Bounds on the magnetization of the Hubbard model on the zigzag ladder at n = 1

Spin-½ electrons move on an infinite one-dimensional lattice. The bonds are of two types:
  α (first neighbours): j–(j+1)
  β (second neighbours): j–(j+2)
Each site has four bonds.

  H = −Σ_bonds t T_ij + Σ_sites U d_i,

with T_ij = Σ_σ (c†_iσ c_jσ + h.c.), n_i = n_i↑ + n_i↓ and d_i = n_i↑ n_i↓. Here t = 1 and U = 6. There is n = 1 electron per site. Let m be twice the total Sᶻ per site, and e(m) the lowest energy per site at that m. How large can m be in a ground state, with and without a field term −b m?

Bounds are rounded outwards (lower ones down, upper ones up), the lines' intercepts down and trial values Φ up. Percentages come from the printed numbers, and the percentage of saturation is rounded up.

Lower bounds come from Anderson's argument. In a symmetry-averaged state equivalent terms have equal means, so one cell of H − μ Σ n_i − 2bSᶻ has the same mean as any cluster operator h with the same total coefficient for each type of term. That mean is at least the lowest level of h over all particle numbers. The coefficients are optimized on the sites 0 1 2 3, and then on 0 1 2 3 4 5 6, there with T_ij and S_i·S_j allowed on further pairs (S_i the spin at i), in 3 s a point. Upper bounds are from matrix-product states of bond dimension up to 56. The gap between the two is given relative to the energy 0.556 that the lowest trial state gains over uncorrelated sites, filled at random so as to minimize just the on-site terms. These have energy 0.

At m = 1/5, with sites numbered from 1 as listed, the coefficients on four sites, at μ = 2.663 and b = 0.688, round to
  h = −0.587(T_12 + T_34)/2 − 0.413 T_23 − (T_13 + T_24)/2 + 2.168(d_1 + d_4)/2 + 3.832(d_2 + d_3)/2 − 0.957(n_1 + n_4)/2 − 1.706(n_2 + n_3)/2 − 0.692(Sᶻ_1 + Sᶻ_4)/2 − 0.684(Sᶻ_2 + Sᶻ_3)/2.
With 0, 1, 2, … electrons the lowest levels are about 0.00, −1.93, −3.18, −3.769, −3.788, −3.35, −2.61, −1.02, 0.67. The proved minimum gives e ≥ −3.7879 + 2.663 + 0.688 × 0.2 ≥ −0.988.

At m = 2/3, the coefficients on four sites, at μ = 2.04 and b = 1.48, round to
  h = −0.5(T_12 + T_34)/2 − 0.5 T_23 − (T_13 + T_24)/2 + 1.62(d_1 + d_4)/2 + 4.38(d_2 + d_3)/2 − 0.51(n_1 + n_4)/2 − 1.53(n_2 + n_3)/2 − 1.24(Sᶻ_1 + Sᶻ_4)/2 − 1.72(Sᶻ_2 + Sᶻ_3)/2.
The levels are about 0.00, −2.07, −2.96, −3.504, −3.523, −3.20, −2.37, −0.48, 1.92. The proved minimum gives e ≥ −3.5232 + 2.04 + 1.48 × 2/3 ≥ −0.497. A separate certificate, not shown, has less rounded coefficients, and its own minimum over all particle numbers gives −0.495.

The table's other lower bounds, including all those on 7 sites, come from separate certificates that are not shown. Unless stated otherwise, what follows uses the better lower bound in each row. Full polarization is m = 1. Each certificate holds at every m, as a line of slope b below e(m).
m | lower bound, 4 sites | lower bound, 7 sites | upper bound | gap | the better bound's line
0 | −1.091 | −0.669 | −0.556 | 20% | −0.669
1/5 | −0.988 | −0.648 | −0.535 | 20% | −0.694 + 0.226m
1/3 | −0.885 | −0.615 | −0.513 | 18% | −0.705 + 0.27m
1/2 | −0.742 | −0.534 | −0.449 | 15% | −0.933 + 0.797m
3/5 | −0.594 | −0.448 | −0.384 | 12% | −0.997 + 0.914m
2/3 | −0.495 | −0.385 | −0.330 | 9.9% | −1.04 + 0.982m
The fully polarized state is a single product state, with e(1) = 0 exactly.

Without a field, no line may lie above a trial energy at the ground state's m. Here the state with m = 0 reaches −0.556, so m ≤ (−0.556 + 0.933)/0.797 ≤ 0.48. That is 48% of saturation at most. By convexity and spin reversal e(0) is the minimum, so full polarization costs at least 0.000 + 0.556 = 0.556 and at most 0.000 + 0.669 = 0.669 per site. To beat the state with m = 2/3, saturation needs b ≥ (0.000 + 0.330)/(1/3) ≥ 0.990.

In a field, m minimizes e − bm. A line a + sm and a trial value Φ of e − bm then require a + (s − b)m ≤ Φ.
  At b = 0.2 the state with m = 1/3 reaches −0.579, so m ≤ (−0.579 + 0.997)/(0.914 − 0.2) ≤ 0.59.
  At b = 0.4 the state with m = 1/2 reaches −0.649, so m ≤ (−0.649 + 1.040)/(0.982 − 0.4) ≤ 0.68.
  At b = 0.6 the state with m = 1/2 reaches −0.749, so m ≥ (−0.749 + 0.694)/(0.226 − 0.6) ≥ 0.14 and m ≤ (−0.749 + 1.040)/(0.982 − 0.6) ≤ 0.77.
  At b = 0.8 the state with m = 3/5 reaches −0.864, so m ≥ (−0.864 + 0.705)/(0.27 − 0.8) ≥ 0.30 and m ≤ (−0.864 + 1.040)/(0.982 − 0.8) ≤ 0.97.

Convexity also brackets the field that holds a given m between chords (lower limits under 0.01 are left out):
  m = 1/5: b ≤ (−0.384 + 0.648)/0.4 ≤ 0.66
  m = 1/3: b ≤ (−0.330 + 0.615)/(1/3) ≤ 0.86
  m = 1/2: b ≥ (−0.534 + 0.556)/0.5 ≥ 0.04 and b ≤ (0.000 + 0.534)/0.5 ≤ 1.07
  m = 3/5: b ≥ (−0.448 + 0.513)/(4/15) ≥ 0.24 and b ≤ (0.000 + 0.448)/0.4 ≤ 1.12
  m = 2/3: b ≥ (−0.385 + 0.513)/(1/3) ≥ 0.38 and b ≤ (0.000 + 0.385)/(1/3) ≤ 1.16